Frustration among 13 commuting Pauli strings on six qubits

Each site has a spin ½ with Pauli matrices X, Y, Z, and a string is a product of these. Using the relations among its commuting terms, find the lowest eigenvalue E₀ of
  (a) H = −3X₁Z₄ − 5X₂Y₅ − 4Z₃Y₆ − 5Z₁X₂Z₃X₄ − 5X₁Z₂Z₃Z₅ + 4X₁X₂Z₄Y₅ − 3X₁Y₂X₅Y₆ − 5Y₁Y₃X₄Z₆ + 3Z₁X₄Y₅Y₆ − 4Y₂Z₃Z₄X₅ − 3Y₂Y₃Z₅Z₆ − 5Z₂Z₄Z₅Y₆ − 3Y₃Z₄Y₅X₆
  (b) H = 3X₁X₄ − 2Z₂Z₅ − 3X₃Z₆ − 2X₁Y₂X₃Y₅ + X₁Z₂Z₃X₆ + 3Z₁Y₂Y₄X₅ − 2Y₁Y₂Z₄X₅ − 3Y₁Z₂Y₄Z₆ − 2X₁X₂X₅Z₆ + Y₁X₃Y₄Z₅ − X₁Z₃Z₅X₆ − Y₂X₃X₄Y₅ − 2Z₂Z₃X₄X₆
  (c) H = −2X₁X₄ − 2Z₂X₅ − 4X₃Y₆ − 3Z₁Z₂X₃Z₄ − 2Y₁Z₂X₃Y₄ − 5Y₁X₂Z₄Y₅ − 2X₁Z₂X₄X₅ − 5Y₁Y₂Z₄Z₅ − 5Y₁Z₂Y₄Y₆ − 5X₁X₂Z₅Y₆ − 5Y₁Y₃Z₄Z₆ + 5Z₁Y₃Y₄Z₆ − 5Z₂Y₃X₄X₆

(a) Give each string the sign that H favours: g₁ = X₁Z₄, g₂ = X₂Y₅, g₃ = Z₃Y₆, g₄ = Z₁X₂Z₃X₄, g₅ = X₁Z₂Z₃Z₅, g₆ = −X₁X₂Z₄Y₅, g₇ = X₁Y₂X₅Y₆, g₈ = Y₁Y₃X₄Z₆, g₉ = −Z₁X₄Y₅Y₆, g₁₀ = Y₂Z₃Z₄X₅, g₁₁ = Y₂Y₃Z₅Z₆, g₁₂ = Z₂Z₄Z₅Y₆, g₁₃ = Y₃Z₄Y₅X₆. With the projectors uₖ = (1 − gₖ)/2,
  H = −52 + 6u₁ + 10u₂ + 8u₃ + 10u₄ + 10u₅ + 8u₆ + 6u₇ + 10u₈ + 6u₉ + 8u₁₀ + 6u₁₁ + 10u₁₂ + 6u₁₃.

Where a product is −1, at least one factor is −1. Among the frustrated products are
  g₅g₆g₁₀ = (−Y₂Z₃Z₄X₅)(Y₂Z₃Z₄X₅) = −1, so u₅ + u₆ + u₁₀ ≥ 1
  g₁g₈g₉g₁₃ = (−Z₁Y₃Y₄Z₆)(−Z₁X₄Y₅Y₆)(Y₃Z₄Y₅X₆) = (−Y₃Z₄Y₅X₆)(Y₃Z₄Y₅X₆) = −1, so u₁ + u₈ + u₉ + u₁₃ ≥ 1
With weights 8 and 6 they add up to 6u₁ + 8u₅ + 8u₆ + 6u₈ + 6u₉ + 8u₁₀ + 6u₁₃ ≥ 14. No coefficient exceeds H's, so E₀ ≥ −52 + 14 = −38.

The strings g₁, g₂, g₃, g₄, g₅ and g₈ are independent, so some state has g₁ = g₂ = g₃ = g₄ = g₅ = g₈ = 1. In it
  g₆ = −g₁g₂ = −1
  g₇ = g₂g₃g₅ = 1
  g₉ = −g₂g₃g₄ = −1
  g₁₀ = g₁g₂g₅ = 1
  g₁₁ = g₄g₅g₈ = 1
  g₁₂ = g₁g₃g₅ = 1
  g₁₃ = g₁g₂g₃g₄g₈ = 1
It pays for g₆ and g₉, and has energy −52 + 8 + 6 = −38. The bounds meet, so E₀ = −38.

(b) Let g₁ = −X₁X₄, g₂ = Z₂Z₅, g₃ = X₃Z₆, g₄ = X₁Y₂X₃Y₅, g₅ = −X₁Z₂Z₃X₆, g₆ = −Z₁Y₂Y₄X₅, g₇ = Y₁Y₂Z₄X₅, g₈ = Y₁Z₂Y₄Z₆, g₉ = X₁X₂X₅Z₆, g₁₀ = −Y₁X₃Y₄Z₅, g₁₁ = X₁Z₃Z₅X₆, g₁₂ = Y₂X₃X₄Y₅, g₁₃ = Z₂Z₃X₄X₆. Then
  H = −26 + 6u₁ + 4u₂ + 6u₃ + 4u₄ + 2u₅ + 6u₆ + 4u₇ + 6u₈ + 4u₉ + 2u₁₀ + 2u₁₁ + 2u₁₂ + 4u₁₃.

Among the frustrated products are
  g₁g₄g₁₂ = (−Y₂X₃X₄Y₅)(Y₂X₃X₄Y₅) = −1, so u₁ + u₄ + u₁₂ ≥ 1
  g₂g₅g₁₁ = (−X₁Z₃Z₅X₆)(X₁Z₃Z₅X₆) = −1, so u₂ + u₅ + u₁₁ ≥ 1
  g₄g₆g₁₀ = (Y₁X₃Y₄Z₅)(−Y₁X₃Y₄Z₅) = −1, so u₄ + u₆ + u₁₀ ≥ 1
  g₆g₈g₉ = (−X₁X₂X₅Z₆)(X₁X₂X₅Z₆) = −1, so u₆ + u₈ + u₉ ≥ 1
With weights 2, 2, 2 and 4 they add up to 2u₁ + 2u₂ + 4u₄ + 2u₅ + 6u₆ + 4u₈ + 4u₉ + 2u₁₀ + 2u₁₁ + 2u₁₂ ≥ 10, so E₀ ≥ −26 + 10 = −16.

The strings g₁, g₂, g₃, g₄, g₅ and g₆ are independent, so some state has g₁ = g₂ = g₃ = g₄ = g₅ = g₆ = 1. In it
  g₇ = g₁g₆ = 1
  g₈ = g₂g₃g₄g₆ = 1
  g₉ = −g₂g₃g₄ = −1
  g₁₀ = −g₄g₆ = −1
  g₁₁ = −g₂g₅ = −1
  g₁₂ = −g₁g₄ = −1
  g₁₃ = g₁g₅ = 1
It pays for g₉, g₁₀, g₁₁ and g₁₂, and has energy −26 + 4 + 2 + 2 + 2 = −16. The bounds meet, so E₀ = −16.

(c) Let g₁ = X₁X₄, g₂ = Z₂X₅, g₃ = X₃Y₆, g₄ = Z₁Z₂X₃Z₄, g₅ = Y₁Z₂X₃Y₄, g₆ = Y₁X₂Z₄Y₅, g₇ = X₁Z₂X₄X₅, g₈ = Y₁Y₂Z₄Z₅, g₉ = Y₁Z₂Y₄Y₆, g₁₀ = X₁X₂Z₅Y₆, g₁₁ = Y₁Y₃Z₄Z₆, g₁₂ = −Z₁Y₃Y₄Z₆, g₁₃ = Z₂Y₃X₄X₆. Then
  H = −50 + 4u₁ + 4u₂ + 8u₃ + 6u₄ + 4u₅ + 10u₆ + 4u₇ + 10u₈ + 10u₉ + 10u₁₀ + 10u₁₁ + 10u₁₂ + 10u₁₃.

Among the frustrated products are
  g₁g₄g₅ = (−Y₁Z₂X₃Y₄)(Y₁Z₂X₃Y₄) = −1, so u₁ + u₄ + u₅ ≥ 1
  g₁g₁₁g₁₂ = (Z₁Y₃Y₄Z₆)(−Z₁Y₃Y₄Z₆) = −1, so u₁ + u₁₁ + u₁₂ ≥ 1
  g₂g₆g₈ = (−Y₁Y₂Z₄Z₅)(Y₁Y₂Z₄Z₅) = −1, so u₂ + u₆ + u₈ ≥ 1
  g₉g₁₁g₁₃ = (−Z₂Y₃X₄X₆)(Z₂Y₃X₄X₆) = −1, so u₉ + u₁₁ + u₁₃ ≥ 1
  g₃g₄g₈g₁₀ = (Z₁Z₂Z₄Y₆)(Y₁Y₂Z₄Z₅)(X₁X₂Z₅Y₆) = (−X₁X₂Z₅Y₆)(X₁X₂Z₅Y₆) = −1, so u₃ + u₄ + u₈ + u₁₀ ≥ 1
  g₃g₄g₁₂g₁₃ = (Z₁Z₂Z₄Y₆)(−Z₁Y₃Y₄Z₆)(Z₂Y₃X₄X₆) = (−Z₂Y₃X₄X₆)(Z₂Y₃X₄X₆) = −1, so u₃ + u₄ + u₁₂ + u₁₃ ≥ 1
  g₆g₇g₉g₁₀ = (−Z₁Y₂Y₄Z₅)(Y₁Z₂Y₄Y₆)(X₁X₂Z₅Y₆) = (−X₁X₂Z₅Y₆)(X₁X₂Z₅Y₆) = −1, so u₆ + u₇ + u₉ + u₁₀ ≥ 1
  g₃g₅g₆g₇g₁₀ = (Y₁Z₂Y₄Y₆)(Y₁X₂Z₄Y₅)(X₁Z₂X₄X₅)(X₁X₂Z₅Y₆) = (−Y₂X₄Y₅Y₆)(X₁Z₂X₄X₅)(X₁X₂Z₅Y₆) = (−X₁X₂Z₅Y₆)(X₁X₂Z₅Y₆) = −1, so u₃ + u₅ + u₆ + u₇ + u₁₀ ≥ 1
With weights 2, 2, 4, 8, 2, 2, 2 and 2 they add up to 4u₁ + 4u₂ + 6u₃ + 6u₄ + 4u₅ + 8u₆ + 4u₇ + 6u₈ + 10u₉ + 6u₁₀ + 10u₁₁ + 4u₁₂ + 10u₁₃ ≥ 24, so E₀ ≥ −50 + 24 = −26.

The strings g₁, g₂, g₃, g₄, g₆ and g₁₁ are independent, so some state has g₁ = g₃ = g₆ = 1, g₂ = g₄ = g₁₁ = −1. In it
  g₅ = −g₁g₄ = 1
  g₇ = g₁g₂ = −1
  g₈ = −g₂g₆ = 1
  g₉ = −g₁g₃g₄ = 1
  g₁₀ = g₂g₃g₄g₆ = 1
  g₁₂ = −g₁g₁₁ = 1
  g₁₃ = g₁g₃g₄g₁₁ = 1
It pays for g₂, g₄, g₇ and g₁₁, and has energy −50 + 4 + 6 + 4 + 10 = −26. The bounds meet, so E₀ = −26.